Exactly solvable pieces for the spin-1/2 Heisenberg model on a modulated dice lattice, J = (1, 1/2, 1/2, 1/3)

Spins 1/2 sit on an infinite dice lattice with a periodic pattern of couplings. Its 2D cell has nine sites (A1 to A3, B1 to B3, C1, C2, D), and C2(−1,0) is C2 shifted by (−1,0) cells. Each cell's 18 bonds form four symmetry classes:
class 1, J₁ = 1: A1–B1, A2–B3, A3–B2 (making dimers)
class 2, J₂ = 1/2: A1–C1, A1–C2, A2–C1, A2–C2(−1,0), A3–C1, A3–C2(0,−1) (making a connected net)
class 3, J₃ = 1/2: A1–B2(0,1), A1–B3, A2–B1(−1,0), A2–B2, A3–B1, A3–B3(1,−1) (making hexagons)
class 4, J₄ = 1/3: A1–D(0,1), A2–D, A3–D(1,0) (making three-arm stars)
H = Σ J Sᵢ·Sⱼ counts each bond once, with ħ = 1. Bound the ground-state energy per site, e.

Decimal bounds are rounded outwards (lower ones down, upper ones up). Gaps and percentages come from the printed numbers.

Let cₖ be the mean of ⟨S·S⟩ over class k. The classes have 1/3, 2/3, 2/3 and 1/3 bonds per site, so e = (1/3)c₁ + (1/3)c₂ + (1/3)c₃ + (1/9)c₄. An operator inequality on a small piece, averaged over its symmetry copies, constrains c₁, c₂, c₃ and c₄ in any state. Minimizing e under such constraints gives a lower bound. A piece's sites are numbered as listed, and a sum of spins shares its letter with its quantum number.

Single bonds allow −3/4 ≤ c₁, c₂, c₃, c₄ ≤ 1/4, so e ≥ −5/6, with the optimum c = (−3/4, −3/4, −3/4, −3/4).

Stars.
(a) On the three-arm star {A1, B1, B3, B2(0,1)}, K = S₂+S₃+S₄ and T = S₁+K give S₁·K = (1/2)T(T+1) − (1/2)K(K+1) − 3/8, with minimum −5/4 at (K, T) = (3/2, 1) (next −3/4 at (1/2, 0), then 1/4 at (1/2, 1)). Its bonds 1–2 (class 1) and 1–3, 1–4 (class 3) give c₁ + 2c₃ ≥ −5/4, which the last optimum's −9/4 violates.
(b) The three-arm star {A1, B1, C1, C2} has the levels of (a). Its bonds 1–2 (class 1) and 1–3, 1–4 (class 2) give c₁ + 2c₂ ≥ −5/4, which the last optimum's −9/4 violates.
(c) On the four-arm star {A1, B1, B3, B2(0,1), D(0,1)}, K = S₂+S₃+S₄+S₅ and T = S₁+K give S₁·K = (1/2)T(T+1) − (1/2)K(K+1) − 3/8, with minimum −3/2 at (K, T) = (2, 3/2) (next −1 at (1, 1/2), then 0 at (0, 1/2)). Its bonds 1–2 (class 1), 1–3, 1–4 (class 3) and 1–5 (class 4) give c₁ + 2c₃ + c₄ ≥ −3/2, which the last optimum's −3 violates.
By (a), (b) and (c), e = (1/18)(c₁ + 2c₃) + (1/6)(c₁ + 2c₂) + (1/9)(c₁ + 2c₃ + c₄) ≥ −5/72 − 5/24 − 1/6 = −4/9, now at c = (−3/4, −1/4, −1/4, −1/4).

Complete multipartite pieces.
(d) On the square {A1, A2, B3, C1} (opposite corners first), K = S₁+S₂, L = S₃+S₄ and T = K+L give K·L = (1/2)T(T+1) − (1/2)L(L+1) − (1/2)K(K+1), with minimum −2 at (K, L, T) = (1, 1, 0) (next −1 at (1, 1, 1)). Its bonds 2–3 (class 1), 1–4, 2–4 (class 2) and 1–3 (class 3) give c₁ + 2c₂ + c₃ ≥ −2, which the last optimum's −3/2 satisfies.
They gain nothing, as c = (−3/4, −1/4, −1/4, −1/4) still satisfies both inequalities kept for these pieces. The other is 2c₃ + 2c₄ ≥ −2, from equal weights on the square {A1, A2(0,1), B2(0,1), D(0,1)} (opposite corners first).

Trial states give upper bounds.
Put B1, B2, B3, C1, C2 and D down and A1, A2 and A3 up in every cell. Then 3 of 3, 6 of 6, 6 of 6 and 3 of 3 bonds are antiparallel, so c = (−1/4, −1/4, −1/4, −1/4) and e ≤ −5/18 < −0.2777.
On each antiparallel bond, with i up and j down, now apply exp(−2iθ SˣᵢSʸⱼ), and write s = sin θ, u = cos θ. These gates commute, and a partner of spin S shortens a site's mean spin by u^(2S). Summing 2S over a site's partners gives m = 6 (A1, A2, A3) and 3 (B1, B2, B3, C1, C2, D). With g = uᵐ⁻¹, a gated bond's ⟨S·S⟩ is multiplied by gᵢgⱼ + s(gᵢ + gⱼ):
  c₁ = −(1/4)u⁷ − (1/4)su² − (1/4)su⁵
  c₂ = −(1/4)u⁷ − (1/4)su² − (1/4)su⁵
  c₃ = −(1/4)u⁷ − (1/4)su² − (1/4)su⁵
  c₄ = −(1/4)u⁷ − (1/4)su² − (1/4)su⁵
At s = 0.24, c ≈ (−0.311399, −0.311399, −0.311399, −0.311399) and e ≤ −0.3459.
Or isolate the bonds {A1, B1}, {A2, B3} and {A3, B2}, repeated in every cell, and leave the other three spins unpolarized. Rotation-averaged ground states make all other bonds vanish. So e ≤ (−3 × 3/4)/9 = −1/4 = −0.25.

Each row keeps the pieces above it, except in the last column. Gaps run from the exact fractions above to the −0.3459 of the gated state, relative to its magnitude.
pieces added | inequalities kept for these pieces (the strongest for each left side) | e ≥ | gap | e ≥ from these and single bonds
single bonds | 8 | −0.8334 | 141% | −0.8334
stars | 29 | −0.4445 | 28% | −0.4445
complete multipartite pieces | 2 | −0.4445 | 28% | −0.6112
The last column also rests on:
  for complete multipartite pieces, e = (1/6)c₁ + (1/18)c₃ + (1/6)(c₁ + 2c₂ + c₃) + (1/18)(2c₃ + 2c₄) ≥ −1/8 − 1/24 − 1/3 − 1/9 = −11/18
Of the inequalities kept in all rows together, 26 aren't printed above, as no bound in the table needs them.

So −0.4445 ≤ e ≤ −0.3459. The gated state leaves slack 0.3158 in (a), 0.3158 in (b) and 0.2544 in (c). Multiplied by 1/18, 1/6 and 1/9, that is 18%, 53% and 29% of the gap of 0.0986. With e ≤ −0.3459, single bonds and the lettered inequalities force c₂ ≤ 0.046; c₃ ≤ 0.213.

Varying J₄ alone also uses:
  3c₄ ≥ −5/4, from equal weights on the three-arm star {D, A2, A1(0,−1), A3(−1,0)}
  c₁ + 2c₂ + c₄ ≥ −3/2, from equal weights on the four-arm star {A1, B1, C1, C2, D(0,1)}
The bound is then a broken line:
J₄ | optimal c | e ≥
0 to 1 | (−3/4, −1/4, −1/4, −1/4) | −5/12 − (1/12)J₄
1 to 2 | (−7/12, −1/4, −1/4, −5/12) | −13/36 − (5/36)J₄